How much do the electrons of Tm³⁹⁺ repel?

Tm³⁹⁺ (zinc-like thulium) has 30 electrons and a fixed nucleus, with H = Σᵢ(−½∇ᵢ² − 69/rᵢ) + W (continuum, nonrelativistic, atomic units), where W sums 1/rᵢⱼ over 435 pairs. Bound ⟨W⟩ and ⟨Σ1/rᵢ⟩ in an exact ground state, of energy E.

Bounds are rounded outwards (lower ones down, upper ones up). The gap and percentages come from the printed numbers.

The Hartree–Fock determinant [Ar] 3d¹⁰ 4s² ¹S gives E ≤ −12004. So for any number t, a lower bound L on H + tW gives, in the ground state, t⟨W⟩ ≥ L − E ≥ L + 12004. Smearing the 30 electrons to Gaussians of width s lowers their repulsion, and their difference from a screening charge (charges q shaped like exp(−r²/a²)) has a positive Coulomb energy. Dropping that square gives Onsager's inequality W ≥ Σᵢu(rᵢ) − D, with u(r) = maxₛ[Σq erf(r/√(a² + s²))/r − 1/(√(2π)s)] and D = ΣΣqq′/√(π(a² + a′²)). That leaves independent electrons, whose lowest levels we add up. At t = 0, (q, a) = (1.7, 0.021), (5.8, 0.061), (16.3, 0.16), (6.2, 0.32) gives D ≤ 2454.89 (the unrounded sum of self-energies near 54.9, 220, 662, 47.9 and cross terms near 172, 194, 37.1, 623, 125, 319). At a few radii, with one term for each Gaussian and the smeared electron's self-energy last, adding the terms as rounded:

r | best s | u(r) | screened charge 69 − ru
0.01 | 0.015 | 71 + 103 + 114 + 22 − 27 = 283 | 66.2
0.02 | 0.017 | 60 + 100 + 114 + 22 − 23 = 273 | 63.5
0.05 | 0.026 | 32.8 + 82.8 + 110.0 + 21.6 − 15.3 = 231.9 | 57.4
0.1 | 0.041 | 17.0 + 54.8 + 99.1 + 21.0 − 9.7 = 182.2 | 50.8
0.2 | 0.070 | 8.5 + 28.9 + 72.9 + 19.0 − 5.7 = 123.6 | 44.3
0.5 | 0.20 | 3.40 + 11.59 + 32.41 + 11.64 − 1.99 = 57.05 | 40.5
1 | 0.45 | 1.70 + 5.79 + 16.25 + 6.14 − 0.89 = 28.99 | 40.0

Lower bounds on the filled levels of −½∇² − 69/r + u are 1s² −2111.82, 2s² −399.80, 2p⁶ −386.48, 3s² −137.65, 3p⁶ −131.52, 3d¹⁰ −120.00, 4s² −67.50, so E ≥ −9741.54 − 2454.89 ≥ −12197. That gap, 193 or 1.6% of the upper bound's size, gets divided by t, so t can't be small, while a large t distorts the atom.

The ground state's kinetic energy is |E| (virial theorem), so rescaling it gives the sharper 2|E| − t⟨W⟩ ≤ 2√(|E||L|). As |E| − √(|E||L|) grows with |E| here, 12004 may stand for |E|. The table shows both versions.

t | L | ⟨W⟩, plain | ⟨W⟩, rescaled
−1 | −14581 | ≤ 2577 | ≤ 2452
−0.95 | −14453 | ≤ 2578 | ≤ 2459
−0.7 | −13823 | ≤ 2599 | ≤ 2507
−0.5 | −13338 | ≤ 2668 | ≤ 2598
−0.2 | −12641 | ≤ 3185 | ≤ 3144
0.2 | −11770 | ≥ 1170 | ≥ 1175
0.5 | −11162 | ≥ 1684 | ≥ 1714
0.7 | −10779 | ≥ 1750 | ≥ 1797
1 | −10240 | ≥ 1764 | ≥ 1834
1.5 | −9449 | ≥ 1703 | ≥ 1805
2 | −8870 | ≥ 1567 | ≥ 1685

At t = −1, the repulsion is gone, and L = −69²(2/2 + 8/8 + 18/18 + 2/32). Hence ⟨W⟩ ≤ 2(12004 − √(12004 × 14581))/(−1) ≤ 2452.

At t = 1, with u and D multiplied by 2, (q, a) = (1.8, 0.022), (6.5, 0.068), (14.9, 0.21), (6.7, 0.44) gives 2D ≤ 3929.07 (the unrounded sum of self-energies near 118, 496, 844, 81.4 and cross terms near 369, 287, 61.8, 990, 221, 462) and, per electron, the lower bounds 1s² −1911.96, 2s² −257.84, 2p⁶ −235.56, 3s² −45.30, 3p⁶ −37.13, 3d¹⁰ −21.99, 4s² −12.15, so H + tW ≥ −6310.54 − 3929.07 ≥ −10240. Hence ⟨W⟩ ≥ 2(12004 − √(12004 × 10240))/1 ≥ 1834.

So 1834 ≤ ⟨W⟩ ≤ 2452, around the determinant's 2338. The width is 26% of that value and 3.2 times the energy gap, and rescaling removed 24% of the plain interval. The virial theorem also gives 69⟨Σ1/rᵢ⟩ = ⟨W⟩ + 2|E|, so ⟨Σ1/rᵢ⟩ is between (1834 + 24008)/69 ≥ 374.5 and (2452 + 24394)/69 ≤ 389.1. The determinant has 2 × 68.47 + 2 × 16.04 + 6 × 16.05 + 2 × 6.24 + 6 × 6.17 + 10 × 6.08 + 2 × 3.11 ≈ 381.8, subshell by subshell. The ratio of repulsion to nuclear attraction, ⟨W⟩/(⟨W⟩ + 2|E|), lies between 0.069 and 0.093.